Free energy of the Ising antiferromagnet in a field on the maple-leaf lattice

The infinite maple-leaf lattice has sites A to F in each cell (x,y). The bonds are A–B, A–C, A–D, A–E(0,−1), A–F(0,−1), B–C, B–D(−1,0), B–E(−1,0), B–F(0,−1), C–D, C–E(−1,0), C–F, D–E, D–F, E–F and their translates, where a bare letter means cell 0. Each site has a spin + or −, and δᵢⱼ is 1 for equal spins and 0 otherwise, while uᵢ is 1 for + and 0 for −. The Boltzmann weight has a factor (3/5)^δᵢⱼ for each bond and (4/3)^uᵢ for each site. Up to a shift of the energy's zero, that is H = −ΣJσᵢσⱼ − hΣσᵢ with βJ = −0.255 and βh = 0.144. Z sums these weights on a box of N sites with free boundaries. Bound p = lim (ln Z)/N, which is −βf per site.

Bounds are rounded outwards (lower ones down, upper ones up). Gaps and percentages come from the printed numbers.

Give the states +, − independent probabilities (7/13, 6/13) on every site. By Gibbs–Bogoliubov, p is at least any state's entropy plus its mean log weight, here 0.6902 + 1.2574 ln(3/5) + (7/13) ln(4/3), so p ≥ 0.2027.

Order the sites by y, then x, then letter, and write the weight as a product of one factor W per site, which depends on that site and on a few earlier ones, its shield. Summing over the last site turns its W into a number R(shield), and so on backwards, so each site multiplies Z by between min R and max R. Moving a positive factor from some sites in one W to their translates in another leaves p unchanged, and can make R more even. Each site is numbered 0, and its shield 1, 2, … is the first k of its list, but always includes those before the semicolon, with which it interacts.
A: F(0,−1), E(0,−1); E(−1,0), D(−1,0), F(1,−1), E(1,−1), F(2,−1), F(−1,0), E(2,−1)
B: A, E(−1,0), D(−1,0), F(0,−1); F(1,−1), E(1,−1), F(−1,0), F(2,−1), E(2,−1)
C: B, A, E(−1,0); F(1,−1), E(1,−1), F(−1,0), F(2,−1), E(2,−1), F(−2,0)
D: C, A; F(1,−1), E(1,−1), F(2,−1), F(−1,0), E(−1,0), E(2,−1), F(3,−1)
E: D; F(1,−1), C, E(1,−1), F(2,−1), F(−1,0), E(−1,0), E(2,−1), F(3,−1)
F: E, D, C; F(−1,0), E(−1,0), F(2,−1), F(−2,0), F(1,−1), E(−2,0)

With nothing moved, only the sites that interact with site 0 matter.
A: W = (3/5)^(δ₀₁ + δ₀₂) · (4/3)^u₀, so R(++) = 12/25 + 1 = 37/25, R(+−) = R(−+) = 4/5 + 3/5 = 7/5, R(−−) = 4/3 + 9/25 = 127/75.
B: W = (3/5)^(δ₀₁ + δ₀₂ + δ₀₃ + δ₀₄) · (4/3)^u₀, so R(++++) = 0.173 + 1 = 1.173, R(+++−) = R(++−+) = R(+−++) = R(−+++) = 0.2880 + 0.6000 = 0.8880, R(+−−−) = R(−+−−) = R(−−+−) = R(−−−+) = 0.800 + 0.216 = 1.016, R(−−−−) = 1.333 + 0.130 = 1.463, and otherwise R = 0.8400.
C: W = (3/5)^(δ₀₁ + δ₀₂ + δ₀₃) · (4/3)^u₀, so R(+++) = 36/125 + 1 = 161/125, R(++−) = R(+−+) = R(−++) = 12/25 + 3/5 = 27/25, R(+−−) = R(−+−) = R(−−+) = 4/5 + 9/25 = 29/25, R(−−−) = 4/3 + 27/125 = 581/375.
D: W = (3/5)^(δ₀₁ + δ₀₂) · (4/3)^u₀, so R(++) = 12/25 + 1 = 37/25, R(+−) = R(−+) = 4/5 + 3/5 = 7/5, R(−−) = 4/3 + 9/25 = 127/75.
E: W = (3/5)^δ₀₁ · (4/3)^u₀, so R(+) = 4/5 + 1 = 9/5, R(−) = 4/3 + 3/5 = 29/15.
F: W = (3/5)^(δ₀₁ + δ₀₂ + δ₀₃) · (4/3)^u₀, so R(+++) = 36/125 + 1 = 161/125, R(++−) = R(+−+) = R(−++) = 12/25 + 3/5 = 27/25, R(+−−) = R(−+−) = R(−−+) = 4/5 + 9/25 = 29/25, R(−−−) = 4/3 + 27/125 = 581/375.
Hence, rounding outwards, 7/5 × 0.8400 × 27/25 × 7/5 × 9/5 × 27/25 ≤ e^(6p) ≤ 127/75 × 1.463 × 581/375 × 127/75 × 29/15 × 581/375, and 0.206 ≤ p ≤ 0.495.

At k = 1, move factors from 1,2 of A to 0,1 of F; 2,3 of B to 0,1 of E; 1,2 of C to 0,1 of B; 1,3 of C to 0,2 of B; 1,2 of D to 0,2 of C; 2,3 of F to 0,1 of D; 1 of B to 0 of A; 2 of B to 0 of E; 2 of D to 0 of A and 3 of F to 0 of C.
A: W = (3/5)^(δ₀₁ + δ₀₂) · (4/3)^u₀ · (6/7)^δ₁₂ · (8/9)^u₀ · (11/12)^u₀, so R(++) = 0.335 + 0.857 = 1.192, R(+−) = R(−+) = 0.652 + 0.600 = 1.252, R(−−) = 0.931 + 0.309 = 1.240.
B: W = (3/5)^(δ₀₁ + δ₀₂ + δ₀₃ + δ₀₄) · (4/3)^u₀ · (5/6)^δ₂₃ · (8/7)^δ₀₁ · (7/6)^δ₀₂ · (9/8)^(u₁ + u₂), so R(++++) = 1.298, R(+++−) = 1.038, R(++−+) = 1.245, R(++−−) = 1.266, R(+−++) = 1.158, R(+−+−) = 1.090, R(+−−+) = 0.9080, R(+−−−) = 1.093, R(−+++) = 0.9579, R(−++−) = 0.9107, R(−+−+) = 1.093, R(−+−−) = 1.050 + 0.278 = 1.328, R(−−++) = 0.9600, R(−−+−) = 1.088, R(−−−+) = 0.6667 + 0.2400 = 0.9067, R(−−−−) = 1.255.
C: W = (3/5)^(δ₀₁ + δ₀₂ + δ₀₃) · (4/3)^u₀ · (7/8)^δ₁₂ · (6/7)^(u₀ + δ₁₃) · (9/8)^δ₀₂, so R(+++) = 0.9583, R(++−) = 0.4050 + 0.5250 = 0.9300, R(+−+) = 0.9312, R(+−−) = 0.686 + 0.405 = 1.091, R(−++) = 1.063, R(−+−) = 0.9698, R(−−+) = 0.9544, R(−−−) = 1.039.
D: W = (3/5)^(δ₀₁ + δ₀₂) · (4/3)^u₀ · (8/9)^(−δ₀₁ + δ₁₂) · (12/11)^u₂, so R(++) = 144/275 + 32/33 = 112/75, R(+−) = 9/10 + 3/5 = 3/2, R(−+) = 48/55 + 81/110 = 177/110, R(−−) = 32/27 + 9/25 = 1043/675.
E: W = (3/5)^δ₀₁ · (4/3)^u₀ · (6/5)^δ₀₁ · (8/9)^u₀, so R(+) = 64/75 + 1 = 139/75, R(−) = 32/27 + 18/25 = 1286/675.
F: W = (3/5)^(δ₀₁ + δ₀₂ + δ₀₃) · (4/3)^u₀ · (7/6)^(u₃ + δ₀₁) · (8/9)^δ₂₃, so R(+++) = 1.385, R(++−) = 1.160, R(+−+) = 1.353, R(+−−) = 0.830 + 0.320 = 1.150, R(−++) = 1.224, R(−+−) = 1.220, R(−−+) = 0.933 + 0.490 = 1.423, R(−−−) = 1.409.
Hence, rounding outwards, 1.192 × 0.9066 × 0.9300 × 112/75 × 139/75 × 1.149 ≤ e^(6p) ≤ 1.252 × 1.328 × 1.091 × 177/110 × 1286/675 × 1.424, and 0.193 ≤ p ≤ 0.345.

Next, arbitrary moved factors are optimized for each side separately, the lower one by a local search. The upper bound is then the Markov entropy decomposition, which replaces the entropy per site by that of a site given its shield. Gaps are relative to Δ = p − 0.1985, the gain over uniformly random states, which is 0.0681 at the midpoint of the best bounds.
k | shield states | p ≥ | p ≤ | gap/Δ | time
1 | 42 | 0.242 | 0.295 | 78% | 0.2 s
2 | 44 | 0.242 | 0.295 | 78% | 0.1 s
3 | 56 | 0.257 | 0.276 | 28% | 0.2 s
4 | 96 | 0.2648 | 0.2682 | 5.0% | 0.2 s
5 | 192 | 0.26613 | 0.26698 | 1.2% | 0.2 s
6 | 384 | 0.26639 | 0.26673 | 0.50% | 0.4 s
7 | 768 | 0.266513 | 0.266597 | 0.12% | 1 s
8 | 1,536 | 0.266540 | 0.266570 | 0.044% | 6 s
9 | 3,072 | 0.266548 | 0.266563 | 0.022% | 21 s

The Bethe approximation, 0.2830, lies 24% of Δ above the best upper bound. At k = 6, the upper bound is 0.495 with nothing moved, 0.4128 with one-site factors, 0.26779 with pairs, 0.26713 with triples and 0.26673 with four-site factors, as with all factors.

The local distribution that attains the k = 9 upper bound has, uncertified, ⟨δᵢⱼ⟩ = 0.413 and ⟨uᵢ⟩ = 0.528, against 0.503 and 0.538 in the product state. With the weight (4/3)^(uᵢ) changed to w^(uᵢ), the bounds on p are these.
w | product state ≥ | k = 6 ≥ | k = 6 ≤
11/10 | 0.102 | 0.16655 | 0.16690
6/5 | 0.147 | 0.21125 | 0.21160
5/4 | 0.168 | 0.23248 | 0.23283
4/3 | 0.202 | 0.26639 | 0.26673
3/2 | 0.266 | 0.32932 | 0.32966
5/3 | 0.324 | 0.38679 | 0.38711
5/2 | 0.558 | 0.61816 | 0.61845